Gap of an XYZ ferromagnet at its factorizing field on the star lattice 3.12.12

Spins ½ sit on the star lattice 3.12.12 (each site has 2 triangle bonds and 1 linking bond). H sums a term h over the bonds: P + Q, where P projects on 3|↑↑⟩ − 5|↓↓⟩ and Q on the singlet. Bound the least nonzero level Δ in the limit of large tori.

All bounds are rounded outwards (lower ones down, upper ones up). The percentage width comes from the printed bounds.

In Pauli matrices, h = 1/2 − (8/17)XX′ − (1/34)YY′ − (2/17)(Z + Z′). The two uniform products of |↑⟩ ± (√15/5)|↓⟩ have zero energy, and overlap by 1/4 per site. This H also governs the second moments of a random circuit of Haar gates on sites of dimension 4.

Upper bounds. Call one ground state's spin 0 and the orthogonal spin 1. Then h gives 01 the energy 16/17 and 11 the energy 2/17, with amplitude −1/17 for 01 ↔ 10 and −√15/17 for 01 ↔ 11. Waves of a few flips become orthogonal to both ground states on large tori. One flip spread evenly over all sites costs 3 × 15/17 = 45/17. The normalized uniform waves of one flip, two on triangle bonds and two on linking bonds have the matrix [[45/17,−2√15/17,−√30/17], [−2√15/17,64/17,0], [−√30/17,0,66/17]], whose lowest level gives Δ ≤ 2.43. Bloch waves of all configurations within 1, 2, 3, 4 moves of one flip (15, 41, 125, 389 per cell, 0.1 s) give 2.43, 2.29, 2.25, 2.24, and 44.9% of the best one's weight is on single flips. Allowing up to 5 moves gains nothing in the first 3 digits.

Lower bounds come from H² ≥ γH. In H², products of disjoint bonds are ≥ 0, and adjacent ones obey {h,h′} ≥ −c(h + h′), with c set by the worse parity sector of three spins:
on ↑↑↑, ↓↓↑, ↓↑↓, ↑↓↓: h + h′ = [[18,−15,0,−15], [−15,42,−17,0], [0,−17,34,−17], [−15,0,−17,42]]/34, {h,h′} = [[81,−195,255,−195], [−195,425,−357,257], [255,−357,289,−357], [−195,257,−357,425]]/578, c = 4/17
Also h² = h. So each bond is left with γ = 1 − 4 × 4/17, and Δ ≥ 1/17.

Knabe's argument squares the star of bonds at each site, which counts each adjacent pair once and each h² twice. The star of 3 has gap (51 − √545)/34 ≥ 0.813. Then each bond is left with γ = 0.813 + 0.813 − 1, and Δ ≥ 0.626.
The triangles of bonds have gap 26/17. Square each instead, correct the count of h², and pay c for the adjacent pairs left over. Then the weakest bonds, the linking ones, are left with γ = 1 − 4 × 4/17, and Δ ≥ 1/17.

A semidefinite program instead splits H² − γH, sharing out its nearby products and each P and Q among clusters so that every cluster's operator is ≥ 0:
clusters added | shapes so far | unknown weights | Δ ≥ | seconds
three connected sites | 2 | 6 | 0.580 | 0.02
a site with its neighbours and all their mutual bonds | 3 | 16 | 0.747 | 0.02
all connected sets of 4 | 5 | 28 | 0.747 | 0.04
all connected sets of 5 | 8 | 69 | 0.778 | 0.1
Without the products of disjoint bonds, the last row would give 0.734.

So 0.778 ≤ Δ ≤ 2.24, a width of 65% of the upper bound.